How low can the lattice energy of rigid-ion CaSiO₃ be, over all crystal structures?

Ions are modelled as classical hard spheres with central point charges: Ca²⁺ of radius 1 Å, Si⁴⁺ of radius 0.35 Å and O²⁻ of radius 1.4 Å. Two ions that don't overlap have the energy Z_i Z_j/r, with r in Å, so the unit is e²/(4πε₀ Å), about 14.4 eV. The radii only define a model, which needn't reproduce a real compound. Bound E₀, the infimum of the Ewald energy per formula unit over all periodic arrangements with the composition CaSiO₃, at any density and with any cell.

Bounds are rounded outwards (lower ones down, upper ones up), and the separate crystals' energies up. Gaps come from the printed bounds, as does the final percentage saved, which is rounded up.

Onsager spreads each charge over its ion's surface. By Newton's theorem no pair energy changes, and the total with the self-energies Z²/(2R) is a nonnegative field energy. So E₀ ≥ −(4/1 + 16/0.35 + 12/1.4)/2 ≈ −(4 + 45.7143 + 8.5714)/2 ≥ −29.2. Shells of like sign may overlap, since that only lowers their repulsion. So the cations' shells can grow by δ if the anions' shrink by δ. The best δ solves 4/(1 + δ)² + 16/(0.35 + δ)² = 12/(1.4 − δ)², and δ = 0.61 gives E₀ ≥ −(4/1.61 + 16/0.96 + 12/0.79)/2 ≈ −(2.4845 + 16.6667 + 15.1899)/2 ≥ −17.18.

The contact distances are Ca–Ca 2, Ca–Si 1.35, Ca–O 2.4, Si–Si 0.7, Si–O 1.75, O–O 2.8, and the radius ratios are 0.71 and 0.25. Each structure type (or its antitype) below has its free parameters tuned within a range and is shrunk until ions touch. Only the nearest shells are listed.
type | O around Ca | O around Si | touching, to 0.5% | volume (Å³) | E, at most
ilmenite (c/a = 3.3) | 6 at 2.40, 3 at 3.56 | 3 at 1.75, 3 at 2.44 | Ca–O, Si–O, O–O | 65.3 | −12.644
tilted perovskite (c/a = 2.5) | 3 at 2.41, 6 at 2.80 | 6 at 1.98, 6 at 4.14 | Ca–O, O–O | 59.4 | −12.614
cubic perovskite | 12 at 2.80, 24 at 4.85 | 6 at 1.98, 24 at 4.43 | O–O | 62.1 | −12.503
BaNiO₃ (c/a = 0.8) | 12 at 2.86–2.88, 15 at 4.93–4.94 | 6 at 1.98, 6 at 3.80 | O–O | 65.8 | −11.599
The first is R-3 (hexagonal axes) with a = 5.157 and c/a = 3.296, Ca at (0, 0, 0.342), Si at (0, 0, 0.133), O at (0.336, 0.038, 0.239). Separate crystals, CaO (rock salt type, −2.912) + SiO₂ (ideal cristobalite type, −10.179), give −13.091, which is lower.
The ilmenite type lies 4.536 above the better smearing bound. Overlapping shells account (from unrounded values) for 0.2% (Ca–Ca), and field energy for the rest.

More generally, replace each pair energy by a smooth h_ij(r) that is no larger beyond contact. If the matrix of Fourier transforms ĥ_ij(k) is positive semidefinite, the sum of h over all pairs and self-pairs is a sum of squares over k, so E₀ ≥ −[h_CaCa(0) + h_SiSi(0) + 3h_OO(0)]/2. A semidefinite program takes h_ij as a Gaussian-smoothed pair energy plus a polynomial in r² times a Gaussian, and interval arithmetic verifies it. Its dual is the relaxed optimum, a set of neighbour shells (uncertified, and counted only above 0.02 neighbours) that no crystal need have. Gaps are relative to the best lattice energy found.
method | O touching Ca | O touching Si | h_CaCa(0), h_SiSi(0), h_OO(0) | lower bound | gap | seconds (per Gaussian width)
ionic radii | – | – | 4.000, 45.714, 2.857 | −29.2 | 123% | –
shifted radii | – | – | 2.4845, 16.6667, 5.0633 | −17.18 | 31% | –
degree 3 | 2.98 | 7.02 | 2.032, 11.941, 5.017 | −14.52 | 11% | 0.4
degree 7 | 2.78 | 6.32 | 1.998, 11.812, 4.798 | −14.11 | 7.8% | 0.8
degree 15 | 2.86 | 6.24 | 1.997, 11.828, 4.772 | −14.071 | 7.5% | 1.8
degree 23 | 2.86 | 6.24 | 1.997, 11.826, 4.772 | −14.070 | 7.5% | 2.6
So −14.070 ≤ E₀ ≤ −13.091.

nearest shells | relaxed optimum | ilmenite type
Ca around Ca | 6.43 at 4.35, 0.4 at 5.25 | 3 at 2.99, 6 at 5.16
Si around Ca | 2.12 at 3.73, 4.86 at 5.83 | 1 at 3.55, 3 at 3.65
O around Ca | 2.86 at 2.40, 7.07 at 4.22 | 6 at 2.40, 3 at 3.56
Si around Si | 9.6 at 3.12, 3.65 at 3.77 | 3 at 3.19, 1 at 4.52
O around Si | 6.24 at 1.75, 23.5 at 3.56 | 3 at 1.75, 3 at 2.44
O around O | 12.6 at 2.80, 12.4 at 4.30 | 3 at 2.80–2.81, 2 at 2.85
Without the hard cores between like charges, the bound falls to −15.36, and the optimum has O–O pairs at 2.09.

So forming CaSiO₃ from the separate crystals above can save at most 7.5% of their lattice energy.